A semiclassical series with a proved remainder for a deep well on the line

(a) A particle on the line has H = −d²/dx² + V with V = g²F² and F = (2 cosh²x − 1) tanh x (ħ²/2m = 1). E₀ is its lowest energy. Enclose E₀ for every g > 0.
(b) As in (a), with F = (3 cosh²x − 1) tanh x.
(c) As in (a), with F = (4 cosh²x − 1) tanh x.

Bounds are rounded outwards (lower ones down, upper ones up). Percentage gaps come from the rounded numbers as printed.

(a) The ground state has no node, so work among even states. Put y = sech²x ∈ (0, 1], so that y′ = −2y tanh x, tanh²x = 1 − y.

If exp(−∫W) decays, E₀ lies between the extremes of the local energy U = V + W′ − W². With W = gF + W₁, U = g(F′ − 2FW₁) + A, where A = W₁′ − W₁². F grows while the corrections stay bounded, so the decay is assured.

Here F′ = 4/y − 2 − y, which is 1 where F = 0. W₁ = −((4 + y)/(2(y − 2))) tanh x makes the bracket equal to that everywhere, and A = −(16 − 27y² + y³)/(4(y − 2)²). Now
  (2 − y)²(A + 6/5) = 4/5 − 24y/5 + 159y²/20 − y³/4 = (36/5)(y − 1/3)² + y²(3/4 − y/4) ≥ 0
  (2 − y)²(5/2 − A) = 14 − 10y − 17y²/4 + y³/4 = (1 − y)[y(4 − y/4) + 14] ≥ 0
so g − 6/5 ≤ E₀ ≤ g + 5/2.

Next add W₂/g, with W₂ = (A − 5/2)/(2F) = −(y(−56 − 16y + y²)/(8(y − 2)³)) tanh x. Then U = g + 5/2 + B/g − W₂²/g², where B = W₂′ − 2W₁W₂ = −y(−448 + 88y + 416y² + 15y³)/(8(y − 2)⁴). Now
  (2 − y)⁴(B + 71/8) = 142 − 228y + 202y² − 123y³ + 7y⁴ = (1 − y)[(y − 1/3)²(334/3 − 7y) + (3500/27 − 11y)] ≥ 0
  (2 − y)⁴(6 − B) = 96 − 248y + 155y² + 4y³ + 63y⁴/8 = (y − 2/3)²(257/6 + 29y/2 + 63y²/8) + 128(y − 37/48)² + 49/54 ≥ 0
  (2 − y)⁶(71/20 − W₂²) = 1136/5 − 3408y/5 + 803y² − 547y³ + 955y⁴/4 − 797y⁵/20 + 971y⁶/320 + y⁷/64 = (y − 4/5)²[(y − 4/5)²[(1 − y)[(1 − y)(997/320 + y/64) + 38119/1600] + 10387/100] + (318159/31250 − 843y/125)] + (6779151/31250)(y − 452/515)² ≥ 0
so g + 5/2 − 71/(8g) − 71/(20g²) ≤ E₀ ≤ g + 5/2 + 6/g.

The earlier formula gives the better upper bound at g = 8, 32 and 128. At three couplings, the best bounds on E₀ and their gap as a share of the energy itself are
g | lower | upper | numerical (uncertified) | gap
8 | 9.33 | 10.50 | 9.92 | 12%
32 | 34.219 | 34.500 | 34.280 | 0.82%
128 | 130.430 | 130.500 | 130.435 | 0.054%

(b) Here F′ = 6/y − 3 − y, which is 2 where F = 0. W₁ = −((6 + y)/(2(y − 3))) tanh x makes the bracket equal to that everywhere, and A = −(36 − 24y − 41y² + y³)/(4(y − 3)²). Now
  (3 − y)²(A + 1) = 45y²/4 − y³/4 = y²(45/4 − y/4) ≥ 0
  (3 − y)²(7/4 − A) = 99/4 − 33y/2 − 17y²/2 + y³/4 = (1 − y)[y(33/4 − y/4) + 99/4] ≥ 0
so 2g − 1 ≤ E₀ ≤ 2g + 7/4.

Next add W₂/g, with W₂ = (A − 7/4)/(2F) = −(y(−99 − 33y + y²)/(8(y − 3)³)) tanh x. Then U = 2g + 7/4 + B/g − W₂²/g², where B = W₂′ − 2W₁W₂ = −y(−594 + 198y + 507y² + 20y³)/(4(y − 3)⁴). Now
  (3 − y)⁴(B + 9/4) = 729/4 − 189y/2 + 72y² − 615y³/4 − 11y⁴/4 = (1 − y)(179 + 169y/2 + 313y²/2 + 11y³/4) + 13/4 ≥ 0
  (3 − y)⁴(7/5 − B) = 567/5 − 2997y/10 + 1251y²/10 + 2199y³/20 + 32y⁴/5 = (y − 2/3)²(6487/30 + 7109y/60 + 32y²/5) + 64(y − 1/2)² + (35/27 − 13y/270) ≥ 0
  (3 − y)⁶(1/2 − W₂²) = 729/2 − 729y + 29079y²/64 − 14013y³/64 + 9963y⁴/64 + 381y⁵/64 − 35y⁶/64 + y⁷/64 = (1/64)y⁵(y − 35/2)² + (729/2)(y − 1)² + y²(y − 2/3)²(7547/48 + 299y/256) + y²(34525/1728 − 59y/6) ≥ 0
so 2g + 7/4 − 9/(4g) − 1/(2g²) ≤ E₀ ≤ 2g + 7/4 + 7/(5g).

The earlier formula gives the better upper bound at g = 2, 8 and 32. At three couplings, the best bounds on E₀ and their gap as a share of the energy itself are
g | lower | upper | numerical (uncertified) | gap
2 | 4.50 | 5.75 | 5.29 | 24%
8 | 17.460 | 17.750 | 17.561 | 1.7%
32 | 65.679 | 65.750 | 65.692 | 0.11%

(c) Here F′ = 8/y − 4 − y, which is 3 where F = 0. W₁ = −((8 + y)/(2(y − 4))) tanh x makes the bracket equal to that everywhere, and A = −(64 − 64y − 55y² + y³)/(4(y − 4)²). Now
  (4 − y)²(A + 1) = 8y + 59y²/4 − y³/4 = y²(59/4 − y/4) + 8y ≥ 0
  (4 − y)²(3/2 − A) = 40 − 28y − 49y²/4 + y³/4 = (1 − y)[y(12 − y/4) + 40] ≥ 0
so 3g − 1 ≤ E₀ ≤ 3g + 3/2.

Next add W₂/g, with W₂ = (A − 3/2)/(2F) = −(y(−160 − 48y + y²)/(8(y − 4)³)) tanh x. Then U = 3g + 3/2 + B/g − W₂²/g², where B = W₂′ − 2W₁W₂ = −y(−2560 + 1248y + 1872y² + 61y³)/(8(y − 4)⁴). Now
  (4 − y)⁴(B + 23/24) = 736/3 + 224y/3 − 64y² − 748y³/3 − 20y⁴/3 = (1 − y)(736/3 + 320y + 256y² + 20y³/3) ≥ 0
  (4 − y)⁴(3/4 − B) = 192 − 512y + 228y² + 222y³ + 67y⁴/8 = y(y − 2/3)²(1399/6 + 67y/8) + (3211/6)(y − 7/12)² + 8549/864 + 943y/108 ≥ 0
  (4 − y)⁶(1/8 − W₂²) = 512 − 768y + 80y² + 239y⁴ + 59y⁵/2 − 89y⁶/64 + y⁷/64 = (1/64)y⁵(y − 89/2)² + (y − 4/5)²[y²(37871/160 − 369y/256) + 151853y/400 + 66991/125] + (528144/3125 − 3837y/25) ≥ 0
so 3g + 3/2 − 23/(24g) − 1/(8g²) ≤ E₀ ≤ 3g + 3/2 + 3/(4g).

The earlier formula gives the better upper bound at g = 2, 8 and 32. At three couplings, the best bounds on E₀ and their gap as a share of the energy itself are
g | lower | upper | numerical (uncertified) | gap
2 | 6.98 | 7.50 | 7.22 | 7.2%
8 | 25.378 | 25.500 | 25.401 | 0.48%
32 | 97.469 | 97.500 | 97.472 | 0.032%